Ground state of a quantum graph with one independent loop and five Dirichlet ends

The wires are AB, CE, EH, GH, HO of length 1; AD, CF, FI, BO, FO of length 2; BC, EG, AO, GO of length 3. On each, the Hamiltonian is −d²/dx². At an end marked O, ψ = 0. At the vertices A to I, ψ is continuous and its outgoing slopes add up to zero. Bound the lowest level λ₁.

Bounds are rounded outwards (lower ones down, upper ones up), and the tabulated energies are rounded up. Gaps come from the printed bounds.

The total length is 27, and cutting AD or FI would isolate a part from O, so rearrangement onto an interval with one free end gives λ₁ ≥ π²/2916 ≥ 0.00338.

The torsion function w solves −w″ = 1. Its vertex values, named after the vertices, obey Σ(own − neighbour's)/ℓ = Σℓ/2, summed over a vertex's wires, of lengths ℓ:

11A − 6B − 3D = 18
−6A + 11B − 2C = 18
−2B + 11C − 6E − 3F = 18
−A + D = 2
−6C + 14E − 2G − 6H = 15
−C + 3F − I = 6
−2E + 10G − 6H = 21
−2E − 2G + 6H = 3
−F + I = 2

So (A, B, C, D, E, F, G, H, I) = (4458, 4112, 5120, 5374, 4446, 4392, 3597, 2910, 5308)/458.

wire | ℓ | w, with x from the first end | maximum | ∫w | ∫w²
AB | 1 | 2229/229 − 117x/458 − x²/2 | 9.734 at A | 9.44 | 89.1
AD | 2 | 2229/229 + 2x − x²/2 | 11.734 at D | 22.13 | 245.7
BC | 3 | 2056/229 + 1023x/458 − x²/2 | 11.47 at x = 1023/458 | 32.49 | 353.3
CE | 1 | 2560/229 − 445x/458 − x²/2 | 11.18 at C | 10.53 | 111.0
CF | 2 | 2560/229 + 47x/229 − x²/2 | 11.20 at x = 47/229 | 21.44 | 230.2
EG | 3 | 2223/229 + 202x/229 − x²/2 | 10.10 at x = 202/229 | 28.59 | 273.7
EH | 1 | 2223/229 − 1307x/458 − x²/2 | 9.707 at E | 8.11 | 66.8
FI | 2 | 2196/229 + 2x − x²/2 | 11.59 at I | 21.85 | 239.3
GH | 1 | 3597/458 − x − x²/2 | 7.854 at G | 7.19 | 51.8
AO | 3 | 2229/229 − 799x/458 − x²/2 | 9.734 at A | 16.85 | 118.7
BO | 2 | 2056/229 − 799x/229 − x²/2 | 8.978 at B | 9.64 | 60.0
FO | 2 | 2196/229 − 869x/229 − x²/2 | 9.590 at F | 10.26 | 68.0
GO | 3 | 3597/458 − 256x/229 − x²/2 | 7.854 at G | 14.03 | 81.4
HO | 1 | 1455/229 − 2681x/458 − x²/2 | 6.354 at H | 3.26 | 14.0

For a positive function, the least value of −w″/w is a lower bound (Barta), so λ₁ ≥ 1/max w ≥ 0.08522. As a trial state, w gives λ₁ ≤ ∫w/∫w² ≈ 215.8/2003, at most 0.1078.

Grounding one more vertex (ψ = 0 there) gives a lowest level of at most λ₂. The new torsion function peaks at 10.63 for A, 10.07 for B, 119/13 for C, 11.13 for D, 10.22 for E, 527/49 for F, 189/17 for G, 10.99 for H and 11.27 for I. With C grounded it has A = 93/13, B = 72/13, D = 119/13, E = 3, F = 4, G = 9/2, H = 3, I = 6 and peaks at D, so Barta gives λ₂ ≥ 0.109.

The energy of w is 215.8/2003 ≈ 0.10774, and its variance is 27/2003 − 0.10774² ≈ 0.00187. Temple's bound is 0.10774 − 0.00187/(0.109 − 0.10774), which leaves nothing. Each further step solves −v″ = w and replaces w by v. The table gives its energy and variance, and Temple's bound both with λ₂ ≥ 0.109 and with λ₂ ≥ 0.172, which an exact count of levels proves.

step | upper | variance | lower, with 0.109 | with 0.172 | smaller gap/upper | time so far
1 | 0.1078 | 0.00187 | no bound | 0.0786 | 27% | <1 ms
2 | 0.1062671 | 2.546×10⁻⁵ | 0.09695 | 0.10587 | 0.37% | 3 ms
3 | 0.106164 | 3.06×10⁻⁶ | 0.105085 | 0.106117 | 0.044% | 5 ms
4 | 0.10614633 | 5.492×10⁻⁷ | 0.1059538 | 0.1061379 | 0.0079% | 8 ms